Proving Temple's hypothesis for ¹A₁, ³B₂ and ¹B₂ in He₂H₃⁵⁺ (zigzag, R = 1.5 bohr)

Two electrons move in the continuum around fixed nuclei: H(1), He(1), H(2), He(2) and H(3) form a planar zigzag with bonds R and angles of 120°, where R = 1.5. In atomic units Ĥ = h₁ + h₂ + 1/r₁₂, with h = −∇²/2 − 1/r_H(1) − 2/r_He(1) − 1/r_H(2) − 2/r_He(2) − 1/r_H(3). Energies omit the nuclear repulsion, 4·2/1.5 + 2·1/2.598 + 4/2.598 + 2·2/3.969 + 1/5.196 ≈ 8.843. The point group is C2v, with H(1) at (0, −2.60, −0.43), He(1) at (0, −1.30, 0.32) and H(2) at (0, 0, −0.43) and the others placed by symmetry. In each of the sectors ¹A₁ (totally symmetric), ³B₂ (transforming like y) and ¹B₂, the levels are E₀ ≤ E₁ ≤ …, with each multiplet counted once. How much repulsion must a bound on E₁ keep for Temple's inequality to bound E₀?

Bounds are rounded outwards (lower ones and ρ down, upper ones up). Gaps and widths come from the printed numbers, and the gaps are rounded up.

For a normalized ψ of K symmetrized correlated Gaussians, λ = ⟨Ĥ⟩ is an upper bound and r = (Ĥ − λ)ψ is the residual. If λ < ρ ≤ E₁, then (Ĥ − E₀)(Ĥ − ρ) ≥ 0, which gives Temple's E₀ ≥ λ − ‖r‖²/(ρ − λ). Even with half its kinetic energy, h is certified to stay above −7.7. So with T the electrons' kinetic energy and any s > 0, Ĥ + c ≥ (T + s)/2 for c = 15.4 + s/2. Dividing the product by Ĥ + c discounts the residual's short wavelengths, and gives the weighted bound E₀ ≥ λ − μ(ρ + c)/(ρ − λ) for a certified μ ≥ 2⟨r|(T + s)⁻¹|r⟩. Both norms are rounded up far enough to cover the rounding of λ.

The states of h below −1.24 are counted by the eigenvalues above 1 of its Birman–Schwinger kernel. Expanding that in 1925 Sturmians, with a bound on the rest, shows that eigenvalue number 24 is at most 0.977, so there are only 23: 9×a₁ + 7×b₂ + 4×b₁ + 3×a₂. Gaussian orbitals |i⟩ approximate those, and 2×b₂ + a₁ + a₂ more allow for correlation. Bounds on their residuals prove h ≥ Σ eᵢ|i⟩⟨i| − 1.24(1 − P), where P projects on all 27. These are the main ones used below, with their radius about the centre of charge, their mean inverse distance from each kind of centre (which shows where they sit) and their e:

orbital | √⟨r²⟩ | ⟨1/r_H(1)⟩ | ⟨1/r_He(1)⟩ | ⟨1/r_H(2)⟩ | e
1a₁ | 1.40 | 0.44 | 1.12 | 0.85 | −4.516
1b₂ | 1.57 | 0.48 | 1.24 | 0.67 | −4.286
2a₁ | 1.54 | 0.46 | 0.76 | 1.23 | −3.129
3a₁ | 2.12 | 0.55 | 0.57 | 0.59 | −2.719
2b₂ | 2.6 | 0.73 | 0.56 | 0.44 | −2.528
4a₁ | 2.5 | 0.41 | 0.60 | 0.46 | −2.210
3b₂ | 2.4 | 0.43 | 0.55 | 0.56 | −2.141
5a₁ | 2.6 | 0.47 | 0.46 | 0.60 | −1.875

Without repulsion a configuration has its bare energy, the sum of its e. A state with an electron outside P is only known to lie above −4.516 − 1.24 = −5.756, a ceiling on every bound from these orbitals. Bazley's projection restores part of the repulsion: by Cauchy–Schwarz, 1/r₁₂ is at least the operator that is (Q r₁₂ Q)⁻¹ on a set Q of configurations and 0 elsewhere, so that replacement lowers every level. A bound is set either by an eigenvalue of the matrix inside Q or by something left outside. Q starts from the lowest two configurations. Each later step adds the lowest one outside if that holds the bound down, and otherwise the one that gains most at that step. The first few give a certificate: with their bare energies D on a diagonal and a rounded matrix M ≥ Q r₁₂ Q, completing squares in D + M⁻¹ − x leaves as many negative ones as there are eigenvalues below x. That is done with the exact M⁻¹ and shown rounded, without terms under 0.0005, and rounding M and x can leave it a little below the table's row for the same configurations. The conclusions use each table's last row, and not these short certificates. Each table also shows how far below λ the two bounds on E₀ fall with that ρ, rounded up.

¹A₁ has 10·11/2 (a₁⊗a₁) + 9·10/2 (b₂⊗b₂) + 4·5/2 (b₁⊗b₁) + 4·5/2 (a₂⊗a₂) = 120 configurations. With K = 256 (120 s), λ = −8.4424985, ‖r‖² = 0.125, s = 2, c = 16.4 and μ = 7.18×10⁻⁶.

added to Q | its bare energy | ρ set by | ρ | ρ − λ | Temple gap | weighted gap
nothing |  | (1b₂)² | −8.572 | −0.1295015 | no bound | no bound
(1a₁)² | −4.516 − 4.516 = −9.032 | Q's matrix | −8.462 | −0.0195015 | no bound | no bound
(1b₂)² | −4.286 − 4.286 = −8.572 | Q's matrix | −7.827 | 0.6154985 | 0.204 | 0.0001001
(2a₁)² | −3.129 − 3.129 = −6.258 | Q's matrix | −7.812 | 0.6304985 | 0.199 | 0.0000978
1b₂ 2b₂ | −4.286 − 2.528 = −6.814 | Q's matrix | −7.802 | 0.6404985 | 0.196 | 0.0000964
1a₁ 4a₁ | −4.516 − 2.210 = −6.726 | Q's matrix | −7.789 | 0.6534985 | 0.192 | 0.0000947
1a₁ 2a₁ | −4.516 − 3.129 = −7.645 | Q's matrix | −7.784 | 0.6584985 | 0.190 | 0.0000940
all 120 |  | Q's matrix | −7.740 | 0.7024985 | 0.178 | 0.0000886

In this order it takes two configurations to lift ρ above λ. For the first three, with x = −7.813:

rows of M | rows of M⁻¹, to four decimals | diagonal of D + M⁻¹ − x
1.755  −0.726  −0.104 | 0.6841  0.2669  0.0663 | −0.5349
−0.726  1.913  −0.210 | 0.2669  0.6332  0.0838 | −0.1258
−0.104  −0.210  1.919 | 0.0663  0.0838  0.5339 | 2.0889

The quadratic form is about 2.089(v₃ + 0.032v₁ + 0.040v₂)² − 0.537(v₁ − 0.492v₂)² + 0.0009v₂². Outside Q nothing is below 1a₁ 2a₁ at −7.645, so E₁ ≥ −7.813, against the table's −7.812.

³B₂ has 10·9 (a₁⊗b₂) + 4·4 (b₁⊗a₂) = 106 configurations. With K = 256 (120 s), λ = −8.3830401, ‖r‖² = 0.0711, s = 5, c = 17.9 and μ = 3.10×10⁻⁶.

added to Q | its bare energy | ρ set by | ρ | ρ − λ | Temple gap | weighted gap
nothing |  | 1b₂ 2a₁ | −7.415 | 0.9680401 | 0.0735 | 0.0000336
1a₁ 1b₂ | −4.516 − 4.286 = −8.802 | 1b₂ 2a₁ | −7.415 | 0.9680401 | 0.0735 | 0.0000336
1b₂ 2a₁ | −4.286 − 3.129 = −7.415 | 1a₁ 2b₂ | −7.044 | 1.3390401 | 0.0531 | 0.0000252
1a₁ 2b₂ | −4.516 − 2.528 = −7.044 | 1b₂ 3a₁ | −7.005 | 1.3780401 | 0.0516 | 0.0000246
1b₂ 3a₁ | −4.286 − 2.719 = −7.005 | Q's matrix | −6.940 | 1.4430401 | 0.0493 | 0.0000236
2a₁ 3b₂ | −3.129 − 2.141 = −5.270 | Q's matrix | −6.929 | 1.4540401 | 0.0489 | 0.0000234
2a₁ 2b₂ | −3.129 − 2.528 = −5.657 | Q's matrix | −6.924 | 1.4590401 | 0.0488 | 0.0000234
all 106 |  | Q's matrix | −6.900 | 1.4830401 | 0.0480 | 0.0000230

Dropping the repulsion already gives ρ > λ. For the first three, with x = −6.943:

rows of M | rows of M⁻¹, to four decimals | diagonal of D + M⁻¹ − x
2.58  −0.49  −0.26 | 0.4071  0.0862  0.0312 | −1.4519
−0.49  2.23  0.23 | 0.0862  0.4706  −0.0311 | −0.0014
−0.26  0.23  2.76 | 0.0312  −0.0311  0.3678 | 0.2668

The quadratic form is about −1.452(v₁ − 0.059v₂ − 0.021v₃)² + 0.268(v₃ − 0.109v₂)² + 0.0005v₂². Outside Q nothing is below 1b₂ 3a₁ at −7.005, so E₁ ≥ −7.005.

¹B₂ has 10·9 (a₁⊗b₂) + 4·4 (b₁⊗a₂) = 106 configurations. With K = 256 (120 s), λ = −7.729684, ‖r‖² = 0.0862, s = 5, c = 17.9 and μ = 1.17×10⁻⁵.

added to Q | its bare energy | ρ set by | ρ | ρ − λ | Temple gap | weighted gap
nothing |  | 1b₂ 2a₁ | −7.415 | 0.314684 | 0.274 | 0.000390
1a₁ 1b₂ | −4.516 − 4.286 = −8.802 | 1b₂ 2a₁ | −7.415 | 0.314684 | 0.274 | 0.000390
1b₂ 2a₁ | −4.286 − 3.129 = −7.415 | 1a₁ 2b₂ | −7.044 | 0.685684 | 0.126 | 0.000186
1a₁ 2b₂ | −4.516 − 2.528 = −7.044 | 1b₂ 3a₁ | −7.005 | 0.724684 | 0.119 | 0.000176
1b₂ 3a₁ | −4.286 − 2.719 = −7.005 | Q's matrix | −6.829 | 0.900684 | 0.0958 | 0.000144
1b₂ 5a₁ | −4.286 − 1.875 = −6.161 | Q's matrix | −6.818 | 0.911684 | 0.0946 | 0.000143
1b₂ 4a₁ | −4.286 − 2.210 = −6.496 | Q's matrix | −6.812 | 0.917684 | 0.0940 | 0.000142
all 106 |  | Q's matrix | −6.782 | 0.947684 | 0.0910 | 0.000138

Dropping the repulsion already gives ρ > λ. For the first three, with x = −6.829:

rows of M | rows of M⁻¹, to four decimals | diagonal of D + M⁻¹ − x
1.119  −0.258  0.221 | 0.9355  0.1254  −0.0656 | −1.0375
−0.258  1.801  −0.237 | 0.1254  0.5785  0.0406 | −0.0075
0.221  −0.237  2.697 | −0.0656  0.0406  0.3797 | 0.1647

The quadratic form is about −1.037(v₁ − 0.121v₂ + 0.063v₃)² + 0.169(v₃ + 0.193v₂)² + 0.0014v₂². Outside Q nothing is below 1b₂ 3a₁ at −7.005, so E₁ ≥ −7.005.

Below, E₀ is enclosed by λ and the smallest gap. Separate Ritz calculations bound E₁ from above. The width of E₀'s enclosure is given relative to the ionization energy (the ion's ground energy, from a separate trial function, less this level's upper bound: −4.514 + 8.442 = 3.928 for ¹A₁, −4.514 + 8.383 = 3.869 for ³B₂, −4.514 + 7.729 = 3.215 for ¹B₂).

sector | leading configurations of E₀ → E₁ (uncertified) | E₀ | width | E₁ | E₁ − E₀
¹A₁ | (1a₁)² (75%) → (1b₂)² (68%) | [−8.4425871, −8.4424985] | 0.0023% | [−7.74, −7.636] | [0.702, 0.807]
³B₂ | 1a₁ 1b₂ (99%) → 1b₂ 2a₁ (96%) | [−8.3830631, −8.3830401] | 0.00059% | [−6.9, −6.876] | [1.483, 1.508]
¹B₂ | 1a₁ 1b₂ (92%) → 1b₂ 2a₁ (51%) | [−7.729822, −7.729684] | 0.0043% | [−6.782, −6.719] | [0.947, 1.011]

The lowest triplet is ³B₂, as the same methods give ³A₁ ≥ −7.113, ³B₁ ≥ −6.608 and ³A₂ ≥ −6.405.